A sum of squares for two coupled anharmonic coordinates

(a) A particle in two dimensions has H = −∇² + V with V = x⁴/4 + y⁴/4 − x²y/4 (ħ²/2m = 1). E₀ is its lowest energy. Enclose E₀ between a sum of squares and a Gaussian.
(b) As in (a), with V = 4x⁴ + y⁴/4 − x²y/4.
(c) As in (a), with V = 9x⁴ + y⁴/4 − x²y/4.

Bounds are rounded outwards (lower ones down, upper ones up). Gaps and percentages come from the rounded numbers as printed.

(a) For any real vector field W, H = ΣAᵢ†Aᵢ + U with Aᵢ = ∂ᵢ + Wᵢ and U = V + div W − |W|². So E₀ ≥ min U.

W = (x/2, y/2) has div W = 1 and |W|² = x²/4 + y²/4, so
  U = x⁴/4 + y⁴/4 − x²y/4 − x²/4 − y²/4 + 1
    = (1/4)(x² − y/2 − 1/2)² + (1/4)(y² − 5/6)² + (5/48)(y − 3/5)² + 523/720
and E₀ ≥ 523/720 > 0.726.

W = (2x/3, 2y/3 − 1/6) has div W = 4/3 and |W|² = 4x²/9 + 4y²/9 − 2y/9 + 1/36, so
  U = x⁴/4 + y⁴/4 − x²y/4 − 4x²/9 − 4y²/9 + 2y/9 + 47/36
    = (1/4)(x² − y/2 − 8/9)² + (1/4)(y² − 49/45)² + 3y²/80 + 3287/4050
and E₀ ≥ 3287/4050 > 0.811.

Upper bound. Let ψ² be Gaussian with variances (α, β) and mean (0, y₀), so that its kinetic energy is 1/(4α) + 1/(4β). Here ⟨V⟩ = 3α²/4 + y₀⁴/4 + 3y₀²β/2 + 3β²/4 − y₀α/4. With α = 1/2, β = 1/2 and y₀ = 0, E₀ ≤ (1/2 + 1/2) + (3/16 + 3/16) = 11/8 = 1.375.

So 0.811 ≤ E₀ ≤ 1.375, a gap of 42% of the zero-point energy (1.33). Numerically (uncertified) E₀ ≈ 1.3255. On the same scale the lower bounds 0.726 and 0.811 miss it by 45% and 39%, and the upper by 3.7%.

(b) W = (2x/3, 2y/3) has div W = 4/3 and |W|² = 4x²/9 + 4y²/9, so
  U = 4x⁴ + y⁴/4 − x²y/4 − 4x²/9 − 4y²/9 + 4/3
    = 4(x² − y²/32 − 25/288)² + (63/256)(y² − 179/189)² + (1/4)(xy − x/2)² + 3x²/16 + 2455/2268
and E₀ ≥ 2455/2268 > 1.08.

W = (3x/2, y/2) has div W = 2 and |W|² = 9x²/4 + y²/4, so
  U = 4x⁴ + y⁴/4 − x²y/4 − 9x²/4 − y²/4 + 2
    = 4(x² − y²/32 − 5/16)² + (63/256)(y² − 2/3)² + (1/4)(xy − x/2)² + 3x²/16 + 3/2
and E₀ ≥ 3/2 = 1.5.

W = (3x/2, y/2 − 1/20) has div W = 2 and |W|² = 9x²/4 + y²/4 − y/20 + 1/400, so
  U = 4x⁴ + y⁴/4 − x²y/4 − 9x²/4 − y²/4 + y/20 + 799/400
    = 4(x² − y/32 − 227/800)² + (1/4)(y² − 13/25)² + x²/50 + (39/6400)(y − 67/39)² + 124009/78000
and E₀ ≥ 124009/78000 > 1.58.

Upper bound. Here ⟨V⟩ = 12α² + y₀⁴/4 + 3y₀²β/2 + 3β²/4 − y₀α/4. With α = 1/4, β = 1/2 and y₀ = 0, E₀ ≤ (1 + 1/2) + (3/4 + 3/16) = 39/16 < 2.44.

So 1.58 ≤ E₀ ≤ 2.44, a gap of 37% of the zero-point energy (2.35). Numerically (uncertified) E₀ ≈ 2.350. On the same scale the lower bounds 1.08, 1.50 and 1.58 miss it by 54%, 36% and 33%, and the upper by 3.8%.

(c) W = (2x/3, 2y/3) has div W = 4/3 and |W|² = 4x²/9 + 4y²/9, so
  U = 9x⁴ + y⁴/4 − x²y/4 − 4x²/9 − 4y²/9 + 4/3
    = 9(x² − y²/72 − 25/648)² + (143/576)(y² − 107/117)² + (1/4)(xy − x/2)² + 3x²/16 + 4685/4212
and E₀ ≥ 4685/4212 > 1.11.

W = (2x, y/2) has div W = 5/2 and |W|² = 4x² + y²/4, so
  U = 9x⁴ + y⁴/4 − x²y/4 − 4x² − y²/4 + 5/2
    = 9(x² − y²/72 − 17/72)² + (143/576)(y² − 89/143)² + (1/4)(xy − x/2)² + 3x²/16 + 272/143
and E₀ ≥ 272/143 > 1.90.

Upper bound. Here ⟨V⟩ = 27α² + y₀⁴/4 + 3y₀²β/2 + 3β²/4 − y₀α/4. With α = 1/6, β = 1/2 and y₀ = 0, E₀ ≤ (3/2 + 1/2) + (3/4 + 3/16) = 47/16 < 2.94.

So 1.90 ≤ E₀ ≤ 2.94, a gap of 36% of the zero-point energy. Numerically (uncertified) E₀ ≈ 2.873. On the same scale the lower bounds 1.11 and 1.90 miss it by 61% and 34%, and the upper by 2.3%.